Five s and d bosons between the U(5), O(6) and SU(3) limits: the lowest L = 0 level

In the interacting boson model of a nucleus, five bosons occupy one s and five d states. With n_d the number of d bosons, d̃_m = (−1)^m d_(−m) and T_k = [d† × d̃] coupled to rank k,
H = 25 n_d − Q·Q + n_d², Q = d†s + s†d̃ − 0.4 (√7/2) T₂,
in units of the quadrupole strength. Bound E, the lowest energy with angular momentum L = 0.

After allowing for any numerical error, bounds are rounded outwards (lower ones down, upper ones up), and gaps come from the printed numbers. In the pair matrices, diagonal elements are rounded down, and the others away from zero.

Q = 0.6 Q′ + 0.4 Q″ mixes generators of O(6) and SU(3), so Q·Q = 0.6 Q′·Q′ + 0.4 Q″·Q″ − 0.42 T₂·T₂. In the labels σ of O(6) and τ of O(5), Q′·Q′ = σ(σ + 4) − τ(τ + 3), while Q″·Q″ = C/2 − 3L(L + 1)/8 with the SU(3) Casimir C = λ² + μ² + λμ + 3λ + 3μ, and T₂·T₂ = [4n_d(n_d + 5) − 4τ(τ + 3) + L(L + 1)]/14. So at L = 0, H = f − 0.6 σ(σ + 4) − 0.2 C, with f = 25.6 n_d + 1.12 n_d² + 0.48 τ(τ + 3), and E is at least the sum of the parts' minima. This L allows τ = 0, 3 with n_d = τ, τ + 2, …, and f is least at n_d = 0, τ = 0. With σ ≤ 5 and C ≤ 10·13 (at λ = 10, μ = 0), E ≥ 0 − 27 − 26 ≥ −53.00. The first two parts both conserve τ, and together are tridiagonal in n_d, since σ(σ + 4) = 5·9 − P†P with P = d̃·d̃ − s². At τ = 0 the diagonal is (−15, 38.28, 110.12) and the off-diagonal −0.6·(√200, √168), with no eigenvalue below −16.34. Next, τ = 3 has none below 69.52. So E ≥ −16.34 − 26 ≥ −42.34.

H is also a sum over 10 pairs, once one-body terms are shared among 4 partners. On the pair states (s², d²) of spin 0, (sd, d²) of spin 2 and d² of spin 4, the pair Hamiltonian, rounded so that its lowest eigenvalues can only fall, is [−2.5, −4.4722; −4.4722, 13.8], [2.93, 1.4967; 1.4967, 14.48] and 14.2, with lowest eigenvalues ≥ −3.6465, 2.7392 and 14.2. So E ≥ 10·(−3.6465) ≥ −36.47. Fixing ⟨L·L⟩ = 0 gives −31.43. That optimum is no state, since its unrounded moments give ⟨T₃·T₃⟩ ≈ −0.27.

Squares of one-body operators can't be negative, so they can be subtracted from H first, as can any multiple of L·L, which vanishes in this sector. The best choice, rounded, is O₁†·O₁ + 0.678 T₃·T₃ + 1.3758 L·L, with O₁ = −0.252 d†s + 1.626 s†d̃ + 0.132 (√7/2) T₂. The pair matrices become [−2.6588, −2.6397; −2.6397, 26.2078], [−2.8264, 1.1574; 1.1574, 15.7238] and −2.8987, with lowest eigenvalues ≥ −2.8983, −2.8984 and −2.8987. So E ≥ 10·(−2.8987) ≥ −28.99. Unrounded, the bound is −28.99. Reoptimized, it falls to −29.77 without the squares of rank 2, while any other one kind can be left out to these digits.

The lowest L = 0 states of the three symmetry limits, and diagonalization (30 states), give upper bounds. The relaxations' moments are uncertified.
source | bound on E | ⟨n_d⟩ | ⟨n_d²⟩ | ⟨Q·Q⟩
U(5) vibrator | ≤ −24.99 | 0 | 0 | 25.00
O(6) γ-soft rotor | ≤ −0.01 | 1.67 | 4.33 | 46.01
SU(3) rotor | ≤ 38.77 | 2.96 | 10.16 | 45.47
diagonalization | ≤ −28.92 | 0.15 | 0.30 | 32.92
with squares (40 ms) | ≥ −28.99 | 0.15 | 0.32 | 33.12
pairs and L·L (20 ms) | ≥ −31.43 | 0.18 | 0.90 | 36.85
So −28.99 ≤ E ≤ −28.92. Relative to the quadrupole energy 32.92, the gaps are 73% for the separate Casimirs, 41% for the tridiagonal bound, 7.6% for pairs with ⟨L·L⟩ fixed and 0.21% with squares.

Two lower bounds and the upper bound, for even L up to 8:
L | tridiagonal | with squares | E ≤
0 | −42.34 | −28.99 | −28.92
2 | −17.04 | −20.42 | −6.40
4 | 14.14 | 0.17 | 22.09
6 | 51.08 | 34.79 | 56.40
8 | 93.72 | 82.08 | 96.40
E(2) − E(0) lies between 11.88 and 22.59, and the ratio [E(4) − E(0)]/[E(2) − E(0)] between 1.90 and 4.30.